Bounds on the lowest ²Σ⁺ and ⁴Σ⁺ levels of LiH₃³⁺ (line with spacings R, 3R/2 and R, R = 1.5 bohr)

Three electrons move in the continuum around fixed nuclei: Li, H(1), H(2) and H(3) lie on a line in that order, with spacings R, 3R/2 and R, where R = 1.5. In atomic units Ĥ = h₁ + h₂ + h₃ + 1/r₁₂ + 1/r₁₃ + 1/r₂₃, with h = −∇²/2 − 3/r_Li − 1/r_H(1) − 1/r_H(2) − 1/r_H(3). Energies omit the nuclear repulsion, 1/1.5 + 3/1.5 + 1/2.25 + 1/3.75 + 3/3.75 + 3/5.25 ≈ 4.749. The point group is C∞v, of whose rotations about the z axis only multiples of 45° are used to sort the states. In each of the sectors ²Σ⁺ (totally symmetric) and ⁴Σ⁺, the levels are E₀ ≤ E₁ ≤ …, with each multiplet counted once. Enclose E₀.

Bounds are rounded outwards (lower ones and ρ down, upper ones up). Percentage gaps come from the printed numbers.

The simplest bound unites the centres. With the hydrogen-like g_A = −∇²/2 − 6/r_A, h = (1/2)g_Li + (1/6)g_H(1) + (1/6)g_H(2) + (1/6)g_H(3), so dropping the repulsion and filling each g's shells gives at least −40.5 for doublets (1s² 2s) and −27 for quartets (1s 2s 2p). The states of h below −0.79 are counted by the eigenvalues above 1 of its Birman–Schwinger kernel. Expanding that in 2024 Sturmians, with a bound on the rest, shows that eigenvalue number 32 is at most 0.976, so there are only 31: 11×σ + 6×π + 3×δ + φ. Gaussian orbitals |i⟩ approximate those, and 2×π + 5×σ more allow for correlation. Bounds on their residuals prove h ≥ Σ eᵢ|i⟩⟨i| − 0.79(1 − P), where P projects on all 40. These are the main ones used below, with their radius about the centre of charge, their mean inverse distance from each kind of centre (which shows where they sit) and their e:

orbital | √⟨r²⟩ | ⟨1/r_Li⟩ | ⟨1/r_H(1)⟩ | ⟨1/r_H(2)⟩ | ⟨1/r_H(3)⟩ | e
1σ | 1.81 | 2.99 | 0.69 | 0.27 | 0.19 | −5.641
2σ | 1.27 | 0.77 | 1.34 | 0.45 | 0.27 | −2.857
3σ | 2.55 | 0.32 | 0.47 | 1.12 | 0.76 | −2.307
1π | 2.13 | 0.79 | 0.61 | 0.29 | 0.20 | −2.144
4σ | 2.9 | 0.80 | 0.43 | 0.23 | 0.18 | −1.909
5σ | 2.9 | 0.41 | 0.48 | 0.58 | 0.80 | −1.681
6σ | 3.0 | 0.44 | 0.57 | 0.31 | 0.25 | −1.419
1δ | 3.0 | 0.41 | 0.41 | 0.28 | 0.21 | −1.286
1φ | 4.2 | 0.26 | 0.28 | 0.23 | 0.19 | −0.870

Without repulsion a configuration has its bare energy, the sum of its e. Bazley's projection restores part of the repulsion: by Cauchy–Schwarz, 1/r₁₂ is at least the operator that is (Q r₁₂ Q)⁻¹ on a set Q of orbital pairs and 0 elsewhere. One use of it is to split Ĥ into pairs, as half the sum of hᵢ + hⱼ + 2/rᵢⱼ. Each term is then above −7.531 (³Σ⁺) as a triplet and −8.339 (¹Σ⁺) as a singlet. That gives (3/4)(−7.531 − 8.339) ≥ −11.903 for doublets, which have on average 3/2 pairs of each kind, and (3/2)(−7.531) ≥ −11.297 for quartets, whose three pairs are all triplets. With the three projected repulsions kept together, a state with an electron outside P is only known to lie above the other two electrons' bound plus that electron's −0.79. That is a ceiling on the bounds, at −9.714 − 0.79 = −10.504 for doublets and −7.923 − 0.79 = −8.713 for quartets. With all pairs in Q, the sectors with the lowest bounds are:

sector | lowest configuration | bare | configurations | E₀ ≥
²Σ⁺ | (1σ)² 2σ | −5.641 − 5.641 − 2.857 = −14.139 | 2787 | −11.597
²Π | (1σ)² 1π | −5.641 − 5.641 − 2.144 = −13.426 | 3674 | −10.764
²Δ | (1σ)² 1δ | −5.641 − 5.641 − 1.286 = −12.568 | 2585 | ceiling
²Φ | (1σ)² 1φ | −5.641 − 5.641 − 0.870 = −12.152 | 1651 | ceiling
⁴Σ⁺ | 1σ 2σ 3σ | −5.641 − 2.857 − 2.307 = −10.805 | 1164 | −9.566
⁴Π | 1σ 2σ 1π | −5.641 − 2.857 − 2.144 = −10.642 | 1730 | −9.063
⁴Σ⁻ | 1σ (1π)² | −5.641 − 2.144 − 2.144 = −9.929 | 796 | ceiling
⁴Δ | 1σ 2σ 1δ | −5.641 − 2.857 − 1.286 = −9.784 | 1189 | ceiling
⁴Φ | 1σ 2σ 1φ | −5.641 − 2.857 − 0.870 = −9.368 | 757 | ceiling

The next bare energies in ²Σ⁺ are (1σ)² 3σ at −13.589, (1σ)² 4σ at −13.191 and (1σ)² 5σ at −12.963. The next bare energies in ⁴Σ⁺ are 1σ 2σ 4σ at −10.407, 1σ 2σ 5σ at −10.179 and 1σ 2σ 6σ at −9.917. With Q limited to pairs of the lowest orbitals (54 s in all), the ceiling and the first two levels' bounds are:

orbitals | ²Σ⁺ ceiling | E₀ ≥ | E₁ ≥ | ⁴Σ⁺ ceiling | E₀ ≥ | E₁ ≥
2 | −10.691 | −12.209 | −11.811 | −8.742 | −10.260 | −9.862
3 | −10.689 | −11.809 | −11.791 | −8.741 | −9.861 | −9.642
5 | −10.685 | −11.805 | −11.788 | −8.741 | −9.861 | −9.642
7 | −10.657 | −11.758 | −11.450 | −8.735 | −9.613 | −9.365
12 | −10.653 | −11.753 | −11.444 | −8.733 | −9.610 | −9.189
18 | −10.647 | −11.746 | −11.434 | −8.729 | −9.598 | −8.988
31 | −10.638 | −11.735 | −11.421 | −8.727 | −9.592 | −8.984
36 | −10.603 | −11.699 | −11.381 | −8.724 | −9.587 | −8.977
40 | −10.504 | −11.597 | −11.265 | −8.713 | −9.566 | −8.955

For a normalized ψ of K symmetrized correlated Gaussians, λ = ⟨Ĥ⟩ is an upper bound and r = (Ĥ − λ)ψ is the residual. If λ < ρ ≤ E₁, then (Ĥ − E₀)(Ĥ − ρ) ≥ 0, which gives Temple's E₀ ≥ λ − ‖r‖²/(ρ − λ). Even with half its kinetic energy, h is certified to stay above −11.9. So with T the electrons' kinetic energy and any s > 0, Ĥ + c ≥ (T + s)/2 for c = 35.7 + s/2. Dividing the product by Ĥ + c discounts the residual's short wavelengths, and gives the weighted bound E₀ ≥ λ − μ(ρ + c)/(ρ − λ) for a certified μ ≥ 2⟨r|(T + s)⁻¹|r⟩. Both norms are rounded up far enough to cover the rounding of λ.

²Σ⁺ has ρ = −11.265, s = 10 and c = 40.7:

K | λ | ‖r‖² | μ | Temple's bound | weighted bound | seconds
4 | −11.259 | 25.8 | 0.180 | no bound | no bound | 0.3
8 | −11.354 | 19.6 | 0.106 | −231.6 | −46.412 | 0.7
16 | −11.406 | 14.9 | 0.0546 | −117.1 | −22.805 | 1.7
32 | −11.429 | 8.81 | 0.0181 | −65.2 | −14.678 | 4.4
64 | −11.437 | 4.96 | 0.00548 | −40.3 | −12.375 | 15
128 | −11.439 | 2.51 | 0.00116 | −25.9 | −11.636 | 51
256 | −11.4402 | 1.27 | 0.000227 | −18.69 | −11.4784 | 190

In the last row ρ − λ = 0.1752, so the weighted bound subtracts 0.000227·29.435/0.1752 ≤ 0.0382.

⁴Σ⁺ has ρ = −8.955, s = 10 and c = 40.7:

K | λ | ‖r‖² | μ | Temple's bound | weighted bound | seconds
4 | −9.352 | 18.2 | 0.151 | −55.2 | −21.427 | 0.3
8 | −9.456 | 14.1 | 0.0970 | −37.6 | −15.603 | 0.6
16 | −9.506 | 11.4 | 0.0469 | −30.2 | −12.209 | 1.6
32 | −9.530 | 7.05 | 0.0192 | −21.8 | −10.591 | 4.3
64 | −9.540 | 4.15 | 0.00610 | −16.64 | −9.872 | 15
128 | −9.5428 | 2.15 | 0.00167 | −13.21 | −9.6330 | 50
256 | −9.5435 | 1.10 | 0.000336 | −11.42 | −9.5617 | 200

In the last row ρ − λ = 0.5885, so the weighted bound subtracts 0.000336·31.745/0.5885 ≤ 0.0182.

Here are the lower bounds together. In brackets is each one's gap to the best upper bound, relative to the ionization energy (the ion's ground energy, from a separate trial function, less this level's upper bound: −9.563 + 11.440 = 1.877 for ²Σ⁺) and the mean electron repulsion (1.189 for ⁴Σ⁺).

method | ²Σ⁺ | ⁴Σ⁺
united centres | −40.5 (1548%) | −27 (1468%)
bare | −14.139 (144%) | −10.805 (106%)
pairs | −11.903 (25%) | −11.297 (147%)
Bazley, 40 orbitals | −11.597 (8.4%) | −9.566 (1.9%)
Temple | −18.69 (386%) | −11.42 (158%)
weighted | −11.4784 (2.0%) | −9.5617 (1.5%)
E₀ ∈ | [−11.4784, −11.4402] | [−9.5617, −9.5435]

⁴Σ⁺ − ²Σ⁺ is in [1.8785, 1.9349], and the first row whose bound on ⁴Σ⁺ proves that order is "bare". Adding at least 4.749 for the centres puts ²Σ⁺ above −6.730, at least 0.992 above separated ground-state Li⁺ + H + H⁺ + H⁺ (at most −(3 − 5/16)² − 1/2 ≤ −7.722, by a screened 1s² trial function). Adding at least 4.749 for the centres puts ⁴Σ⁺ above −4.813, at least 0.687 above separated ground-state Li²⁺ + H + H + H⁺ (−9/2 − 1/2 − 1/2 = −5.5). The lowest doublet is ²Σ⁺, as the same methods give ²Π ≥ −10.764 and at least −10.504 in every other sector. The lowest quartet is ⁴Σ⁺, as the same methods give ⁴Π ≥ −9.063 and at least −8.713 in every other sector. The last trial functions have these means, which are not bounds (Σ runs over the electrons or their pairs, and equivalent centres are averaged):

state | kinetic energy | r₁₂ | Σ1/rᵢⱼ | Σ1/r_Li | Σ1/r_H(1) | Σ1/r_H(2) | Σ1/r_H(3)
²Σ⁺ | 7.948 | 2.83 | 2.152 | 5.643 | 1.926 | 1.585 | 1.101
⁴Σ⁺ | 6.581 | 3.22 | 1.189 | 3.933 | 2.350 | 1.767 | 1.398